Two-electron density-matrix bounds for AlSe at 3.1 Å, (9e, 8o)

The bond is stretched from 2.16 to 3.1 Å. H is the Coulomb Hamiltonian of 9 electrons in the 8 natural orbitals of a ²B₁ CASSCF/cc-pVDZ solution, with 19 inner orbitals (10 a₁, 1 a₂, 4 b₁, 4 b₂) kept full. This finite model is defined by its integrals in double precision, and its lower bounds say nothing about the continuum.

Orbitals (C2v labels; main atomic weights):
1 (a₁): Se 4sσ
2 (b₂): Se 4pπ
3 (a₁): σ; Se 4p 68%, Al 3s 17%
4 (a₁): σ on Al; Al 3s 80%, Al 3p 12%
5 (b₁): Se 4pπ
6 (a₁): σ*; Al 3p 65%, Se 4p 22%
7 (b₂), 8 (b₁): Al 3pπ

The determinant Φ with occupations |22221000⟩ and unpaired spins up lies at −2641.7089 hartree. E is H's lowest doublet eigenvalue, in millihartree (mEh) from there, and −E will be called the correlation energy. How closely does each positivity condition bound E, and what does it forbid?

Energy bounds are rounded outwards (lower ones down, upper ones up). The gaps and percentages that follow come from the printed numbers, and are rounded down where marked ≥.

⟨H⟩ is linear in the one- and two-electron density matrices (the moments), so its minimum under conditions that every state obeys is a lower bound, here certified in interval arithmetic. The minimizing moments are called the optimum. With annihilators a, occupations n = a†a and their total N, ⟨B†B⟩ ≥ 0 for any linear combination B of monomials aa (D), a†a† (Q) or a†a (G). For aaa (T1) or a†aa (T2), the three-electron terms cancel in ⟨B†B + BB†⟩ ≥ 0. With S_z = S = 1/2, the sum rules are ⟨X(N↑ − 5)⟩ = ⟨X(N↓ − 4)⟩ = ⟨XS₊⟩ = 0 for X = 1 or a†a. They fix 10 ↑↑, 20 ↑↓ and 6 ↓↓ electron pairs, and 3, 12 and 6 hole pairs. The 876 distinct moments fill blocks of these sizes.
operators | A₁ | A₂ | B₁ | B₂
D, Q, ΔS_z = 0 | 24 | 8 | 16 | 16
D, Q, ΔS_z = ±1 | 8 | 4 | 8 | 8
G, ΔS_z = 0 | 48 | 16 | 32 | 32
G, ΔS_z = ±1 | 24 | 8 | 16 | 16
T1, ΔS_z = ±1/2 | 64 | 48 | 56 | 56
T1, ΔS_z = ±3/2 | 12 | 16 | 14 | 14
T2, ΔS_z = ±1/2 | 224 | 144 | 184 | 184
T2, ΔS_z = ±3/2 | 64 | 48 | 56 | 56

H couples Φ by V = 77 mEh to a function with occupations |22201002⟩ that lies Δ = 411 above it, so those two alone reach about Δ/2 − √(V² + Δ²/4) = −14. Full CI (588 ²B₁ functions) gives a state Ψ with the leading weights |22221000⟩ 0.912, |22201002⟩ 0.025, |22201020⟩ 0.020, |22021200⟩ 0.014, |21121110⟩ 0.0051, |22121100⟩ 0.0035 and occupations 1.999, 1.988, 1.952, 1.890, 1.000, 0.058, 0.058, 0.056. Another doublet lies only about 3.9 mEh higher, so an optimum may resemble a mixture of states more than Ψ. Ψ proves E ≤ −47.541 and is numerically exact, so a lower bound's gap to that is its own slack. Among cheaper upper bounds, CISD (73 functions) gives −44.6, CISDT (240 functions) gives −46.17 and CISDTQ (462 functions) gives −47.495, with excitations counted by orbital occupations.

In the ladder, Pauli caps each spin orbital at one electron. An eigenvalue is the least value of a condition's mean square over B with coefficients of norm 1, and the last column has those below −10⁻⁵ of the next two conditions, at each optimum.
conditions | E ≥ | gap | gap over −E | seconds | eigenvalues
D | −4370 | 4322.459 | 9092% | 0.7 | Q −3.4, G −16
D+Pauli | −2628 | 2580.459 | 5428% | 0.7 | Q −1.0, G −6.1
DQ | −630 | 582.459 | 1225% | 0.6 | G −2.0, T1 −0.49
DG | −71.3 | 23.759 | 50% | 0.9 | Q −0.080, T1 −0.066
DQG | −58.25 | 10.709 | 23% | 1.1 | T1 −0.025, T2 −0.028
DQG+T1 | −53.31 | 5.769 | 12% | 2.2 | T2 −0.013
DQG+T2 | −47.792 | 0.251 | 0.53% | 17 | T1 −0.00013
DQG+T1+T2 | −47.790 | 0.249 | 0.52% | 19 | –

D alone lets orbital 1 [Se 4sσ] hold 4.40 electrons, and Pauli closes 40% of the D gap.

The D+Pauli optimum violates Q, for example on orbital 1 [Se 4sσ]. For B = a†₁↑a†₁↓, B†B = (1−n₁↑)(1−n₁↓) = 1 − n₁↑ − n₁↓ + n₁↑n₁↓ has the rounded mean 0.000 in Ψ, but −0.931 in that optimum. In all, Q closes 77% of the D+Pauli gap. Imposing this inequality alone gives E ≥ −2506, or 6.1% of the gain from Q.

The DQ optimum violates G, for example on orbitals 5 [Se 4pπ] and 8 [Al 3pπ]. For B = a†₈↑a₅↓, B†B = n₅↓(1−n₈↑) = n₅↓ − n₅↓n₈↑ has the mean 0.005 in Ψ, but −0.601 in that optimum. In all, G closes 98% of the DQ gap. Imposing this inequality alone gives E ≥ −628, or 0.3% of the gain from G. All of G on these 2 orbitals gives E ≥ −626, or 0.7% of that gain.

The DG optimum violates Q, for example on orbital 5 [Se 4pπ]. For B = a†₅↑a†₅↓, B†B = (1−n₅↑)(1−n₅↓) = 1 − n₅↑ − n₅↓ + n₅↑n₅↓ has the mean 0.001 in Ψ, but −0.012 in that optimum. In all, Q closes 55% of the DG gap. Imposing this inequality alone gains next to nothing.

The DQG optimum violates T1, for example on orbitals 3 [σ], 4 [σ on Al] and 6 [σ*]. Take B₁ = a₆↑a₃↓a₃↑ and B₂ = a₆↑a₄↑a₃↓ (braces are anticommutators).
rounded mean of | Ψ | DQG
{B₁†, B₁} = n₃↑n₃↓n₆↑ + (1−n₃↑)(1−n₃↓)(1−n₆↑) = 1 − n₃↑ − n₃↓ − n₆↑ + n₃↑n₃↓ + n₃↑n₆↑ + n₃↓n₆↑ | 0.006 | 0.004
{B₂†, B₂} = n₃↓n₄↑n₆↑ + (1−n₃↓)(1−n₄↑)(1−n₆↑) | 0.008 | −0.001
{B₁†, B₂} = −[n₃↓n₆↑ − (1−n₃↓)(1−n₆↑)]a†₃↑a₄↑ = (1 − n₃↓ − n₆↑)a†₃↑a₄↑ | 0.004 | 0.007
The last column's −0.001 for B₂ is already impossible, and the cross term makes it worse. For B = B₁ − B₂, ⟨B†B + BB†⟩ = 0.004 − 0.001 − 2×0.007 = −0.011, against 0.006 in Ψ. In all, T1 closes 46% of the DQG gap. Imposing this 2×2 block alone gives E ≥ −58.18, or 1.4% of the gain from T1. All of T1 on these 3 orbitals gives E ≥ −57.72, or 11% of that gain.

The DQG optimum violates T2, for example on orbitals 2 [Se 4pπ] and 7, 8 [Al 3pπ]. Take B₁ = a†₇↑a₈↓a₂↓ and B₂ = a†₈↑a₇↓a₂↓.
rounded mean of | Ψ | DQG
{B₁†, B₁} = n₂↓(1−n₇↑)n₈↓ + (1−n₂↓)n₇↑(1−n₈↓) = n₇↑ − n₂↓n₇↑ + n₂↓n₈↓ − n₇↑n₈↓ | 0.029 | 0.064
{B₂†, B₂} = n₂↓n₇↓(1−n₈↑) + (1−n₂↓)(1−n₇↓)n₈↑ | 0.023 | 0.001
{B₁†, B₂} = −[n₂↓ + (1−n₂↓)]a†₈↑a†₈↓a₇↓a₇↑ = −a†₈↑a†₈↓a₇↓a₇↑ | −0.025 | −0.030
In the last column the cross term's size exceeds the Cauchy–Schwarz limit √(0.064×0.001) = 0.008. For B = B₁ + 2B₂, ⟨B†B + BB†⟩ = 0.064 + 4×0.001 − 4×0.030 = −0.052, against 0.021 in Ψ. In all, T2 closes 98% of the DQG gap. Imposing this 2×2 block alone gives E ≥ −58.21, or 0.4% of the gain from T2. All of T2 on these 3 orbitals gives E ≥ −58.16, or 0.9% of that gain.

The DQG+T1 optimum violates T2, for example on orbitals 3 [σ] and 4 [σ on Al]. Take B₁ = a†₃↓a₄↑a₃↑ and B₂ = a†₄↓a₄↑a₃↑.
rounded mean of | Ψ | DQG+T1
{B₁†, B₁} = n₃↑(1−n₃↓)n₄↑ + (1−n₃↑)n₃↓(1−n₄↑) = n₃↓ − n₃↑n₃↓ + n₃↑n₄↑ − n₃↓n₄↑ | 0.0064 | 0.0075
{B₂†, B₂} = n₃↑n₄↑(1−n₄↓) + (1−n₃↑)(1−n₄↑)n₄↓ | 0.0029 | 0.0051
{B₁†, B₂} = −[n₃↑n₄↑ − (1−n₃↑)(1−n₄↑)]a†₄↓a₃↓ = (1 − n₃↑ − n₄↑)a†₄↓a₃↓ | 0.0040 | 0.0099
In the last column the cross term's size exceeds the Cauchy–Schwarz limit √(0.0075×0.0051) = 0.0062. For B = B₁ − B₂, ⟨B†B + BB†⟩ = 0.0075 + 0.0051 − 2×0.0099 = −0.0072, against 0.0013 in Ψ. In all, T2 closes 96% of the DQG+T1 gap. Imposing this 2×2 block alone gives E ≥ −53.27, or 0.7% of the gain from T2. All of T2 on these 2 orbitals gives E ≥ −53.27, or 0.7% of that gain.

The optima's moments, here and above, are uncertified. In this selection, n with no arrow counts both spins, and S is an orbital's spin.
rounded mean of | Ψ | DQG+T1+T2 | DQG+T1 | DQG | DQ
n₁ | 1.999 | 1.999 | 1.997 | 1.997 | 1.861
n₂ | 1.988 | 1.972 | 1.904 | 1.849 | 1.042
n₃ | 1.952 | 1.951 | 1.931 | 1.927 | 1.252
n₄ | 1.890 | 1.888 | 1.867 | 1.860 | 1.084
n₅ | 1.000 | 1.014 | 1.086 | 1.118 | 1.020
n₆ | 0.058 | 0.059 | 0.075 | 0.078 | 0.803
n₇ | 0.058 | 0.060 | 0.071 | 0.089 | 0.964
n₈ | 0.056 | 0.058 | 0.069 | 0.081 | 0.974
a†₈↑a†₈↓a₄↓a₄↑ | −0.154 | −0.155 | −0.159 | −0.169 | −0.085
a†₇↑a†₇↓a₄↓a₄↑ | −0.140 | −0.140 | −0.143 | −0.155 | −0.137
a†₆↑a†₆↓a₃↓a₃↑ | −0.120 | −0.121 | −0.133 | −0.146 | −0.113
S₂·S₇ | −0.007 | −0.007 | −0.011 | −0.013 | 0.037
S₃·S₄ | −0.005 | −0.005 | −0.003 | 0.001 | −0.107

So −47.790 ≤ E ≤ −47.541. CISD provably holds at least 44.6/58.25 ≥ 76.5% of the correlation energy by DQG, and 44.6/47.790 ≥ 93.3% by DQG+T1+T2.